Model of an ion on its second red and first blue sidebands with a Stark term: which of two sectors lies lower

A doublet (σz = ±1, σ₊ = σ₋† = |↑⟩⟨↓|) couples to an untruncated oscillator a. In units of a's quantum,
H = a†a + 0.25σz − 0.5σz a†a + 0.3(a²σ₊ + a†²σ₋) + 0.8(a†σ₊ + aσ₋).
E₁ is the lowest energy among the states that H connects to |0,↓⟩ (no quanta), and E₂ the same for |1,↓⟩. Enclose E₂ − E₁.

Bounds are rounded outwards (lower ones down, upper ones up), and pivots are rounded down. Gaps come from the printed numbers.

First sector. a²σ₊ annihilates |0,↓⟩, and a†σ₊ and a†²σ₋ alternately generate |0,↓⟩, |1,↑⟩, |3,↓⟩, |4,↑⟩, |6,↓⟩, …. In this chain d(n) = ⟨n|H|n⟩ and β(n) = ⟨n−1|H|n⟩², counting sites from 0.
|3j,↓⟩: d(2j) = 3j − 0.25 + 0.5(3j) = 4.5j − 0.25, β(2j) = 0.09(3j)(3j−1).
|3j+1,↑⟩: d(2j+1) = (3j+1) + 0.25 − 0.5(3j+1) = 1.5j + 0.75, β(2j+1) = 0.64(3j+1).
Thus d = −0.25, 0.75, 4.25, 2.25, 8.75, 3.75, 13.25, 5.25, … and β = 0, 0.64, 0.54, 2.56, 2.7, 4.48, 6.48, 6.4, ….

Second sector. a²σ₊ annihilates |1,↓⟩, and a†σ₊ and a†²σ₋ alternately generate |1,↓⟩, |2,↑⟩, |4,↓⟩, |5,↑⟩, |7,↓⟩, ….
|3j+1,↓⟩: d(2j) = (3j+1) − 0.25 + 0.5(3j+1) = 4.5j + 1.25, β(2j) = 0.09(3j+1)(3j).
|3j+2,↑⟩: d(2j+1) = (3j+2) + 0.25 − 0.5(3j+2) = 1.5j + 1.25, β(2j+1) = 0.64(3j+2).
Thus d = 1.25, 1.25, 5.75, 2.75, 10.25, 4.25, 14.75, 5.75, … and β = 0, 1.28, 1.08, 3.2, 3.78, 5.12, 8.1, 7.04, ….

In the first sector, ψ = (20, −12, 2, −1) has Σψ² = 549 and Σdψ² = −100 + 108 + 17 + 2.25 = 27.25, and the links subtract 2(240√0.64 + 24√0.54 + 2√2.56) ≥ 425.67, so ⟨H⟩ ≤ (27.25 − 425.67)/549 ≤ −0.725. For any weight q > 0, a link can lower the energy by at most qψ(n)² + (β/q)ψ(n−1)², by a completed square. So H ≥ diag R, with R(n) = d(n) − q(n) − β(n+1)/q(n+1) and q(0) = 0. In the second sector, q(2j) = 1.2(3j+1) and q(2j+1) = 0.4(3j+2) give, for n ≥ 1,
R(2j) = 4.5j + 1.25 − 1.2(3j+1) − 1.6 = 0.9j − 1.55,
R(2j+1) = 1.5j + 1.25 − 0.4(3j+2) − 0.075(3j+3) = 0.075j + 0.225.
Beyond site 3, R(n) ≥ R(4) = 0.25 ≥ x = −0.013, so there the pivots of H − x, eliminated inwards by p(n) = d(n) − x − β(n+1)/p(n+1), are at least q(n). From q(4) = 8.4, rounding down:
p(3): 2.763 − 3.78/8.4 → 2.313
p(2): 5.763 − 3.2/2.313 → 4.379
p(1): 1.263 − 1.08/4.379 → 1.016
p(0): 1.263 − 1.28/1.016 → 0.003
All are positive, so E₂ ≥ −0.013 > −0.725 ≥ E₁.

Conversely, for E₂, ψ = (45, −50, 11, −7) has Σψ² = 4695 and Σdψ² = 2531.25 + 3125 + 695.75 + 134.75 = 6486.75, and the links subtract 2(2250√1.28 + 550√1.08 + 77√3.2) ≥ 6509.8, so ⟨H⟩ ≤ (6486.75 − 6509.8)/4695 ≤ −0.004. For E₁, q(2j) = 1.25(3j) and q(2j+1) = 0.4(3j+1) give
R(2j) = 4.5j − 0.25 − 1.25(3j) − 1.6 = 0.75j − 1.85,
R(2j+1) = 1.5j + 0.75 − 0.4(3j+1) − 0.072(3j+2) = 0.084j + 0.206.
Beyond site 3, R(n) ≥ R(4) = −0.35 ≥ x = −0.728, and from q(4) = 7.5:
p(3): 2.978 − 2.7/7.5 → 2.618
p(2): 4.978 − 2.56/2.618 → 4
p(1): 1.478 − 0.54/4 → 1.343
p(0): 0.478 − 0.64/1.343 → 0.001
Hence 0.712 ≤ E₂ − E₁ ≤ −0.004 + 0.728 = 0.724.

With more digits, and the two gaps' sum relative to the splitting of about 0.716:
last site kept | E₁ | E₂ | both gaps/splitting | decided | time
1 | [−1.10, −0.69] | [−0.65, 0.12] | 1.6 | yes | 5 ms
2 | [−0.734, −0.720] | [−0.019, 0.021] | 0.075 | yes | 7 ms
3 | [−0.7270, −0.7259] | [−0.0115, −0.0050] | 0.011 | yes | 6 ms
4 | [−0.72689, −0.72670] | [−0.0113, −0.0100] | 0.0021 | yes | 6 ms
6 | [−0.7268209, −0.7268187] | [−0.011041, −0.011019] | 3.4e-5 | yes | 7 ms
So 0.715777 ≤ E₂ − E₁ ≤ 0.715802 from the last row, against 1.5 without the coupling. The last row's upper states have ⟨a†a⟩ ≈ 0.299 and ⟨σz⟩ ≈ −0.476, against ⟨a†a⟩ ≈ 1.69 and ⟨σz⟩ ≈ 0.090 (uncertified).

With the couplings scaled by λ:
λ | E₂ − E₁
0.25 | [1.24, 1.25]
0.5 | [1.04, 1.05]
0.75 | [0.877, 0.878]
1 | [0.715, 0.716]
1.25 | [0.550, 0.551]
1.5 | [0.367, 0.368]
2 | [0.00341, 0.00342]